Is there a complete gap above band 2 of a face-centred cubic lattice with space group Fd3̄m?

An atom in the infinite continuum has H = −∇² + V with

V = 2.5 [cos(2x + 2y) − cos(2x − 2y) + cyclic] − 1.5 [cos(3x + y + z) + cos(3x + y − z) + cos(3x − y + z) − cos(3x − y − z) + cyclic].

Lengths are in units of a/2π and energies of (2πħ/a)²/2m, for a cube of side a. Reciprocal vectors G = (h, j, l) have integer entries that are all even or all odd, and |G|² = h² + j² + l². Bound Δ = min E₃(k) − max E₂(k), over the whole Brillouin zone of the primitive cell. “+ cyclic” adds the two images, under x → y → z → x, of all the terms before it in its sum.

Bounds are rounded outwards (lower ones down, upper ones up), and squared distances are rounded up. Percentages and bounds on Δ come from the printed numbers, unless marked “before rounding” or “by slope”.

Term by term V ≥ −(2.5×6 + 1.5×12) = −33, and subdividing the cell proves V ≥ v = −27.8. Treated as separate oscillators (uncertified), the wells give Δ ≈ 11.

well at (in units of π) | per primitive cell | V | curvatures κ | quanta √(2κ) | lowest level
(1/4, 1/4, 5/4) | 2 | −27.7 | 86.7, 86.7, 86.7 | 13.2, 13.2, 13.2 | −7.9
(0, 0, 0) | 4 | −9.0 | 23.0, 38.0, 38.0 | 6.78, 8.72, 8.72 | 3.1

Symmetry and time reversal leave 1/48 of the zone, a polyhedron with corners Γ = (0, 0, 0), L = (1/2, 1/2, 1/2), X = (1, 0, 0), U = (1, 1/4, 1/4), K = (3/4, 3/4, 0) and W = (1, 1/2, 0), where |k|² ≤ 5/4. Plane waves up to a cutoff give upper bounds. On the rest H(k) ≥ d(G) = (|G| − |k|max)² − 27.8. If every d exceeds −0.4, subtracting Σ V|G⟩⟨G|V/(d + 0.4) over them (Schur) gives a lower matrix, whose levels below −0.4 are lower bounds at every k. Where a coarse search puts the edges, the two matrices give:

G² up to | waves | least d | E₂ at W | E₃ at Γ
8 | 27 | (√11 − 1.12)² − 27.8 ≈ −23.0 | ≤ −2.88, no lower bound | ≤ −0.42, no lower bound
16 | 65 | (√19 − 1.12)² − 27.8 ≈ −17.3 | ≤ −6.59, no lower bound | ≤ −0.76, no lower bound
27 | 169 | (√32 − 1.12)² − 27.8 ≈ −7.2 | ≤ −9.28, no lower bound | ≤ −0.93, no lower bound
40 | 283 | (√43 − 1.12)² − 27.8 ≈ 1.8 | [−11.70, −9.74] | [−4.80, −0.93]
56 | 459 | (√59 − 1.12)² − 27.8 ≈ 15.2 | [−10.07, −9.94] | [−0.94370, −0.94278]

With 459 waves, the symmetry points and corners show that Δ ≤ −0.94 + 10.04 = 9.1:

k | levels for V = 0 | lower bands, roughly | E₂ | E₃
Γ | 0, 3 (×8) | −10.0 | [−10.04, −9.94] | [−0.95, −0.94]
L | 3/4 (×2), 11/4 (×6) | −10.0 | [−10.06, −9.94] | [−0.87, −0.84]
X | 1 (×2), 2 (×4) | −9.9 | [−10.07, −9.94] | [−0.57, −0.51]
W | 5/4 (×4) | −9.9 | [−10.07, −9.94] | [−0.61, −0.55]
U | 9/8 (×3) | −9.9 | [−10.07, −9.94] | [−0.70, −0.65]

In between, use that H(k) − |k|² is affine in k. Cut the domain into eight cells and freeze the two lowest states of each centre. Their top Ritz value is at least E₂ and convex in k, so the corners prove E₂ ≤ −9.60:

corners (worst 6 cells) | top Ritz value there
Γ, L, K, (1/2, 1/4, 0) | −9.60, −9.78, −9.69, −9.91
Γ, X, (1/2, 1/8, 1/8), (1/2, 1/4, 0) | −9.69, −9.69, −9.94, −9.92
Γ, L, (1/2, 1/8, 1/8), (1/2, 1/4, 0) | −9.73, −9.73, −9.92, −9.90
(1/2, 1/4, 0), L, K, W | −9.83, −9.77, −9.86, −9.83
(1/2, 1/4, 0), L, U, W | −9.83, −9.77, −9.86, −9.83
(1/2, 1/4, 0), X, U, W | −9.80, −9.86, −9.89, −9.86

For E₃, cut the domain afresh, and in each cell add to the lower matrix a large multiple of the projector on the centre's two lowest states. That has rank two, so the least eigenvalue μ is still at most E₃. For any point c, μ − |k − c|² is concave in k, so its least value at the corners bounds the whole cell. With rounded entries this gives E₃ ≥ −1.14:

corners (worst 6 cells) | μ there | c | squared distance to c | least difference
Γ, X, U, (1/2, 1/4, 0) | −0.95, −0.62, −0.74, −0.87 | (0.41, 0.1, 0.1) | 0.19, 0.37, 0.40, 0.05 | −1.14
Γ, L, (1/2, 1/8, 1/8), (1/2, 1/4, 0) | −0.95, −0.92, −0.87, −0.87 | (0.24, 0.24, 0.24) | 0.18, 0.21, 0.10, 0.13 | −1.13
Γ, L, (3/8, 3/8, 0), (1/2, 1/4, 0) | −0.95, −0.92, −0.89, −0.87 | (0.24, 0.24, 0.24) | 0.18, 0.21, 0.10, 0.13 | −1.13
(1/2, 1/4, 0), L, K, W | −0.88, −0.87, −0.71, −0.63 | (0.51, 0.39, 0.23) | 0.08, 0.09, 0.25, 0.31 | −0.96
(1/2, 1/4, 0), L, U, W | −0.88, −0.87, −0.71, −0.64 | (0.52, 0.37, 0.24) | 0.08, 0.09, 0.25, 0.31 | −0.96
(1/2, 1/8, 1/8), L, U, (1/2, 1/4, 0) | −0.88, −0.88, −0.72, −0.87 | (0.53, 0.35, 0.27) | 0.08, 0.08, 0.24, 0.09 | −0.96

Conversely, E₂ ≥ −10.04 at Γ and E₃ ≤ −0.94278 there too, so Δ ≤ 9.09722. The slack is the distance to that, as a share of its size. Now bisect the worst cell repeatedly, each half keeping its parent's bound if that is better. Here the corner values and distances aren't rounded. For comparison, the last column uses only that √(E + 27.8) has slope at most 1 in k, with at least as many cells.

cells | max E₂ ≤ | min E₃ ≥ | Δ ≥ | slack | time | Δ ≥, by slope
3 + 3 | −9.35 | −1.15 | 8.20 | 9.9% | 0.5 s | −5.43
8 + 8 | −9.60 | −1.14 | 8.46 | 7.0% | 1.6 s | −2.02
40 + 40 | −9.85 | −0.96 | 8.89 | 2.3% | 9.4 s | 3.34
200 + 40 | −9.92 | −0.96 | 8.96 | 1.5% | 14 s | 5.92

So 8.96 ≤ Δ ≤ 9.09722, and the gap is complete. Before rounding, the cutoff's uncertainty in the two levels behind the upper bound makes up 69% of this interval. The cells that could still hold the edges are too spread out to locate them. The oscillator estimate is about 1.2 times the gap.

The same proof at other depths gives:

V scaled by | max E₂ | min E₃ | Δ
0.25 | [1.20, 1.23] | [0.95, 0.97] | [−0.28, −0.23]
0.5 | [−1.92, −1.86] | [0.38, 0.40] | [2.24, 2.32]
0.75 | [−5.72, −5.65] | [−0.29, −0.27] | [5.36, 5.45]
1 | [−10.04, −9.92] | [−0.96, −0.94278] | [8.96, 9.09722]

The gap opens between 0.25 and 0.5 times this depth.